Landau levels with both Rashba and Dresselhaus coupling

An electron in the continuum plane has H = ½π² + (σ_xπ_y − σ_yπ_x) + 0.1(σ_xπ_x − σ_yπ_y) − 0.1σ_z, with π = p + ½(−y, x) for a field B = 1, Pauli matrices σ and ħ = m = e = 1. With n the Landau index, the parity (−1)ⁿσ_z is conserved. Enclose E, the third Landau level of parity +1.

Bounds, including intermediate ones, are rounded outwards (lower ones down, upper ones up). Relative gaps and percentages come from the printed numbers.

The state (n, σ_z) has energy (n + ½) − 0.1σ_z. The Rashba term joins (n, ↑) to (n + 1, ↓), with the squared element 2·1·1²(n + 1) = 2(n + 1). The Dresselhaus term joins (n, ↓) to (n + 1, ↑), with 0.02(n + 1). The sector is a chain with energies aᵢ and bonds bᵢ from i to i + 1:
i | n, spin | aᵢ | bᵢ²
0 | 0, ↑ | 0.4 | 2
1 | 1, ↓ | 1.6 | 0.04
2 | 2, ↑ | 2.4 | 6
3 | 3, ↓ | 3.6 | 0.08
4 | 4, ↑ | 4.4 | 10
5 | 5, ↓ | 5.6 | 0.12
6 | 6, ↑ | 6.4 | 14
7 | 7, ↓ | 7.6 | 0.16
8 | 8, ↑ | 8.4 | 18
9 | 9, ↓ | 9.6 | 0.2
10 | 10, ↑ | 10.4 | 22
11 | 11, ↓ | 11.6 | 0.24

Cutting the chain gives upper bounds. For lower bounds, Cauchy–Schwarz trades each bond b of the tail for shifts −w and −b²/w of its two sites. If the tail then stays above ε, there are at most as many levels below ε as negative pivots dᵢ = aᵢ − ε − bᵢ²/dᵢ₊₁.

Keep 5 sites, with w alternating between 2.7 and 0.061 from b₄ on. Site 5 becomes 5.6 − 0.061 − 10/2.7 ≥ 1.83, and site 6 becomes 6.4 − 2.7 − 0.12/0.061 ≥ 1.73. Every two sites these rise by 0.52 and 1.3. At ε = 1.71:
  d₄ = 2.69 − 2.7 ≈ −0.0100
  d₃ = 1.89 + 0.08/0.0100 ≈ 9.89
  d₂ = 0.69 − 6/9.89 ≈ 0.0833
  d₁ = −0.11 − 0.04/0.0833 ≈ −0.590
  d₀ = −1.31 + 2/0.590 ≈ 2.1
With two negative pivots, E ≥ 1.71. The plain cut at ε = 2.55 has
  d₄ = 1.85
  d₃ = 1.05 − 0.08/1.85 ≈ 1.007
  d₂ = −0.15 − 6/1.007 ≈ −6.11
  d₁ = −0.95 + 0.04/6.11 ≈ −0.9435
  d₀ = −2.15 + 2/0.9435 ≈ −0.030
With three negative pivots, E ≤ 2.55.

Keep 10 sites, with w alternating between 0.032 and 2.3 from b₉ on. Site 10 becomes 10.4 − 2.3 − 0.2/0.032 ≥ 1.85000000, and site 11 becomes 11.6 − 0.032 − 22/2.3 ≥ 2.00278260. Every two sites these rise by 0.75 and 0.26. At ε = 1.76502783:
  d₉ = 7.83497217 − 0.032 ≈ 7.80297217
  d₈ = 6.63497217 − 18/7.80297217 ≈ 4.3281588676
  d₇ = 5.83497217 − 0.16/4.3281588676 ≈ 5.798004950243
  d₆ = 4.63497217 − 14/5.798004950243 ≈ 2.220348498557
  d₅ = 3.83497217 − 0.12/2.220348498557 ≈ 3.7809266000915
  d₄ = 2.63497217 − 10/3.7809266000915 ≈ −0.009882136285
  d₃ = 1.83497217 + 0.08/0.009882136285 ≈ 9.93038775
  d₂ = 0.63497217 − 6/9.93038775 ≈ 0.03076616
  d₁ = −0.16502783 − 0.04/0.03076616 ≈ −1.465158
  d₀ = −1.36502783 + 2/1.465158 ≈ 0.000013
With two negative pivots, E ≥ 1.76502783. The plain cut at ε = 1.76502816 has
  d₉ = 7.83497184
  d₈ = 6.63497184 − 18/7.83497184 ≈ 4.33758004746
  d₇ = 5.83497184 − 0.16/4.33758004746 ≈ 5.7980849126697
  d₆ = 4.63497184 − 14/5.7980849126697 ≈ 2.22038146906427
  d₅ = 3.83497184 − 0.12/2.22038146906427 ≈ 3.780927072615695
  d₄ = 2.63497184 − 10/3.780927072615695 ≈ −0.00988213574248
  d₃ = 1.83497184 + 0.08/0.00988213574248 ≈ 9.93038785985
  d₂ = 0.63497184 − 6/9.93038785985 ≈ 0.030765832674
  d₁ = −0.16502816 − 0.04/0.030765832674 ≈ −1.465171745
  d₀ = −1.36502816 + 2/1.465171745 ≈ −0.00000047
With three negative pivots, E ≤ 1.76502816.

In exact arithmetic, with gaps relative to the cyclotron energy 1:
sites | first w | lower | upper | relative gap | seconds
3 | 2.9 | 1.2 | 2.7 | 1.5 | 0.03
4 | 0.38 | 1.4 | 2.6 | 1.2 | 0.03
5 | 2.7 | 1.71 | 2.55 | 0.84 | 0.03
6 | 0.059 | 1.763 | 1.787 | 0.024 | 0.03
8 | 0.039 | 1.76501 | 1.76518 | 1.7e-4 | 0.04
10 | 0.032 | 1.76502783 | 1.76502816 | 3.3e-7 | 0.04
12 | 0.029 | 1.76502784102 | 1.76502784136 | 3.4e-10 | 0.03

The eigenstate's weights on sites 0 to 9 are about 2.9e-4, 2.7e-4, 0.01149, 7.0e-4, 0.57274, 0.40065, 0.00975, 0.00406, 3.5e-5 and 1.0e-5 (uncertified). They give ⟨σ_z⟩ ≈ 0.189. Second-order perturbation theory from site 2 gives 2.4 + 0.04/0.8 − 6/1.2 ≈ −2.550, which is below the best lower bound by 432% of 1.

The first three levels of each parity:
parity | level | lower | upper
+1 | 1 | −0.54447 | −0.54446
+1 | 2 | 0.46189 | 0.46190
+1 | 3 | 1.76502 | 1.76503
−1 | 1 | −0.11780 | −0.11779
−1 | 2 | 0.61521 | 0.61522
−1 | 3 | 1.09338 | 1.09339
The ground level has parity +1, and the first gap lies between 0.42666 and 0.42668, against 0.2 without spin–orbit coupling.